Entropy of a four-state model with anisotropic exclusions on the square lattice

Each site of the infinite square lattice is in one of the states a, b, c, d. Neighbours along x must form one of the pairs ab, ac, bd, and neighbours along y may not form the pairs ab, ac or bc, in either order. All allowed configurations have weight 1. Bound κ = lim Z^(1/N), where Z sums these weights on a rectangle of N sites with free boundaries. The entropy per site is ln κ.

Bounds are rounded outwards (lower ones down, upper ones up), and the gaps between them come from the printed numbers.

Let λₙ and μₙ be the growth factors of Z per row on an open strip and on a cylinder, with rows of n sites along y. Building Z column by column instead uses a matrix S that is symmetric, because the weights are mirror symmetric. Rayleigh's principle for S, with half of a strip as trial vector, gives κ^(n−m) ≥ λₙ/λₘ for odd m < n, and tr Sⁿ gives κⁿ ≤ μₙ for even n (Calkin–Wilf).

Each growth factor is the top eigenvalue of a transfer matrix T. Rows equivalent under spatial symmetry form one class, as do those joined by a slash, which continue alike. Entry (i, j) sums the weights of all rows of class j that can follow one of class i. Rows that are forbidden, or that nothing can follow, are left out.

Strip of 1, on a, b, c, d: T = [0 1 1 0; 1 0 0 1; 1 0 0 0; 0 1 0 0] has the characteristic factor x² − x − 1, so λ₁ = (1 + √5)/2 ≈ 1.6180.
Strip of 2, on aa, ad/dd, bb, bd, cc: T = [0 0 1 0 1; 0 0 1 0 0; 1 3 0 0 0; 0 0 0 1 0; 1 0 0 0 0] has the characteristic factor x⁴ − 5x² + 3, so λ₂ ≈ 2.0743. Closing it changes nothing, so μ₂ = λ₂.
Strip of 3, on aaa, aad/ada/add/dad/ddd, adb/bdd, bbb, bbd, bdb, ccc, dbd: T = [0 0 0 1 0 0 1 0; 0 0 0 1 0 0 0 0; 0 0 0 0 1 0 0 0; 1 7 0 0 0 0 0 0; 0 0 2 0 0 0 0 0; 0 0 0 0 0 0 0 1; 1 0 0 0 0 0 0 0; 0 0 0 0 0 1 0 0] has the characteristic factor x⁴ − 9x² + 7, so λ₃ ≈ 2.8531.
Cylinder of 3, on aaa, aad/add/ddd, bbb, bbd, bdd, ccc: T = [0 0 1 0 0 1; 0 0 1 0 0 0; 1 7 0 0 0 0; 0 0 0 0 1 0; 0 0 0 1 0 0; 1 0 0 0 0 0] has the characteristic factor x⁴ − 9x² + 7, so μ₃ ≈ 2.8531.
Strip of 4, on aaaa, aaad/aada/aadd/adad/adda/addd/daad/dadd/dddd, aadb/addb/bdad/bddd, adbb/bbdd, adbd/dbdd, bbbb, bbbd, bbdb, bdbd, bddb, cccc, dbbd: T = [0 0 0 0 0 1 0 0 0 0 1 0; 0 0 0 0 0 1 0 0 0 0 0 0; 0 0 0 0 0 0 1 0 0 0 0 0; 0 0 0 2 0 0 0 0 0 0 0 0; 0 0 0 0 0 0 0 1 0 0 0 0; 1 15 0 0 0 0 0 0 0 0 0 0; 0 0 4 0 0 0 0 0 0 0 0 0; 0 0 0 0 2 0 0 0 0 0 0 0; 0 0 0 0 0 0 0 0 1 0 0 0; 0 0 0 0 0 0 0 0 0 0 0 1; 1 0 0 0 0 0 0 0 0 0 0 0; 0 0 0 0 0 0 0 0 0 1 0 0] has the characteristic factor x⁴ − 17x² + 15, so λ₄ ≈ 4.0083.
Cylinder of 4, on aaaa, aaad/aadd/adad/addd/dddd, adbd/bddd, bbbb, bbbd, bbdd, bdbd, cccc: T = [0 0 0 1 0 0 0 1; 0 0 0 1 0 0 0 0; 0 0 0 0 1 0 0 0; 1 15 0 0 0 0 0 0; 0 0 2 0 0 0 0 0; 0 0 0 0 0 1 0 0; 0 0 0 0 0 0 1 0; 1 0 0 0 0 0 0 0] has the characteristic factor x⁴ − 17x² + 15, so μ₄ ≈ 4.0083.

Each eigenvalue lies between a Rayleigh quotient and the largest ratio (Tv)ᵢ/vᵢ of a positive vector (Collatz–Wielandt), and what follows uses those enclosures unrounded, or the exact values. The table takes the best m, and gives the least gap so far in ln κ over the entropy, Δ ≈ 0.347 per site. The time at n = 5 includes finding μ₅.
n | m | κ ≥ | κ ≤ | gap/Δ | time
2 | 1 | 1.2819 | 1.4403 | 34% | <0.01 s
3 | 1 | 1.3278 | – | 23% | <0.01 s
4 | 3 | 1.4048 | 1.4150 | 2.1% | 0.01 s
5 | 3 | 1.4084 | – | 1.3% | 0.02 s
6 | 5 | 1.41367 | 1.41425 | 0.12% | 0.06 s
7 | 5 | 1.41387 | – | 0.077% | 0.06 s
8 | 7 | 1.4141809 | 1.4142150 | 0.0069% | 2 s
9 | 7 | 1.414193 | – | 0.0045% | 2 s

The trial vector may also weight the states a, b, c, d along each side of the strip: (1, 30, 0, 1) lifts λ₂/λ₁ from 1.2819961 to 1.4142135, and (0, 1, 0, 1) lifts λ₄/λ₃ from 1.4048994 to 1.4142135. Strips and cylinders with rows along x give 1.399 ≤ κ ≤ 1.419 up to n = 6.

Altogether 1.4142135 ≤ κ ≤ 1.4142150, so 0.34657354 ≤ ln κ ≤ 0.34657461. With activities exp(∓0.01) for state a, μ₈ gives κ ≤ 1.4106926 and κ ≤ 1.4177639. By convexity, with κ ≥ 1.4142135, its share ρ of the sites obeys 0.2492 ≤ ρ ≤ 0.2508.